Ground state of 22 particles with the Riesz repulsion 1/r² in a 2D Mexican-hat trap

22 identical classical particles move in 2 dimensions, each with the energy U = ρ⁴/4 − ρ² at distance ρ from the centre. Each of the 231 pairs adds v = 1/r², with r the straight-line distance. Enclose the lowest energy E₀ over all configurations.

Bounds, including the cost of any other n, are rounded outwards (lower ones down, upper ones up). Gaps come from the printed bounds.

The tangent in r² at r = 2.53 gives v ≥ 0.31245 − 0.024408r² (rounded outwards). As Σ_pairs r² ≤ 22 Σρ², each particle is left with U − 0.536976ρ² ≥ −2.3623, and E₀ ≥ 20.2. A regular 22-gon at ρ = 2.06 has the distances 0.586, 1.161, 1.712, 2.227, 2.698, 3.114, 3.466, 3.748, 3.953, 4.078, 4.12. Unrounded, they give v = 2.91, 0.742, 0.341, 0.202, 0.137, 0.103, 0.0832, 0.0712, 0.0640, 0.0601, 0.0589, with U = 0.2584, so E₀ ≤ 110.1.

The best of 600 numerical descents (7 mirror lines), with its particles grouped by ρ, and with distances and energies from the unrounded positions:
particles | ρ | azimuths φ (°) | nearest r | ΣU | Σv within
1 | 0 | – | 1.236 | 0 | 0
7 | 1.236 | 26 77 129 180 231 283 334 | 0.928 | −6.610 | 9.162
14 | 2.07 to 2.16 | 0 26 51 77 103 129 154 180 206 231 257 283 309 334 | 0.93 to 0.95 | 7.576 | 25.284
Pairs between rows add 4.581 (1 with 2), 3.136 (1 with 3), 33.102 (2 with 3). The total, verified and rounded up, gives E₀ ≤ 76.231.

Let K(x, x′) = Σ_m K_m(ρ, ρ′) cos m(φ − φ′). If each K_m is a positive semidefinite form in a few functions of ρ, then Σ_ij K, with i = j included, is a sum of squares. Subtracting it and sharing the one-body terms among the pairs gives E₀ ≥ 231 min [v − 2K(x, x′) + W(x) + W(x′)] with W = [U − K(x, x)]/21. With functions adapted to the trial configuration above, a semidefinite program picks K at sampled positions, and the minimum is then bounded rigorously on small cells, and far out by the growth of U. Its dual, the relaxed optimum, is a pair distribution that no configuration need have. The table gives its (uncertified) particle count and mean ρ in zones cut midway between the rows above. Gaps are relative to 22a|v′(a)| = 51.1, with a = 0.928 the median nearest distance.
functions for m = 0, 1, … | relaxed optimum | lower bound | gap | seconds
3 2 1 1 1 | 0.85 at 0.5, 3.17 at 1.33, 17.98 at 1.92 | 55.1 | 41% | 6.7
4 3 2 2 2 1 1 | 0.11 at 0.32, 3.86 at 0.95, 18.03 at 1.97 | 66.42 | 19% | 8.0
6 4 4 3 3 2 2 2 1 1 1 | 0.19 at 0.31, 5.96 at 1.08, 15.85 at 2.06 | 74.26 | 3.9% | 11
8 6 6 5 5 4 4 3 3 3 2 2 1 1 1 1 | 1 at 0.02, 7.13 at 1.25, 13.87 at 2.12 | 76.113 | 0.23% | 25
10 8 8 7 7 7 6 6 5 5 4 4 4 3 3 2 2 2 2 1 1 1 | 1 at ≈0, 7 at 1.24, 14 at 2.11 | 76.134 | 0.19% | 35

A harmonic costs nothing on a thin ring where its own sum vanishes. On the trial's largest row, the unrounded angles give Σ_ij cos m(φ − φ′) = 0, 0, 0, 0, 0, 0, 0, 0, 0, 0, 0, 0, 0, 196 for m = 1 to 14. Most of the best kernel's gap of 0.097 is lost in passing from sampled positions to whole cells.

The number n of particles with ρ < 0.625 is 1 in the trial and 1 in the best kernel's relaxed optimum. Once n is fixed, pairs with two, one or no particles there can have separate minima. For n = 1 a new kernel gives 21 × 0.336498 + 210 × 0.32891 ≥ 76.137. One more kernel is made for n = 0 and one for n = 2 to 22 together (154 s in all), and each n takes the best bound from any kernel, the earlier ones included:
n | E, at least
0 | 76.598
1 | 76.137
2 | 76.739
3 | 77.354
4 to 22 | 77.947
Every ground state thus has n = 1, and any other n costs at least 0.36 more. In all, 76.137 ≤ E₀ ≤ 76.231, a gap of 0.18% against the tangent's 110%.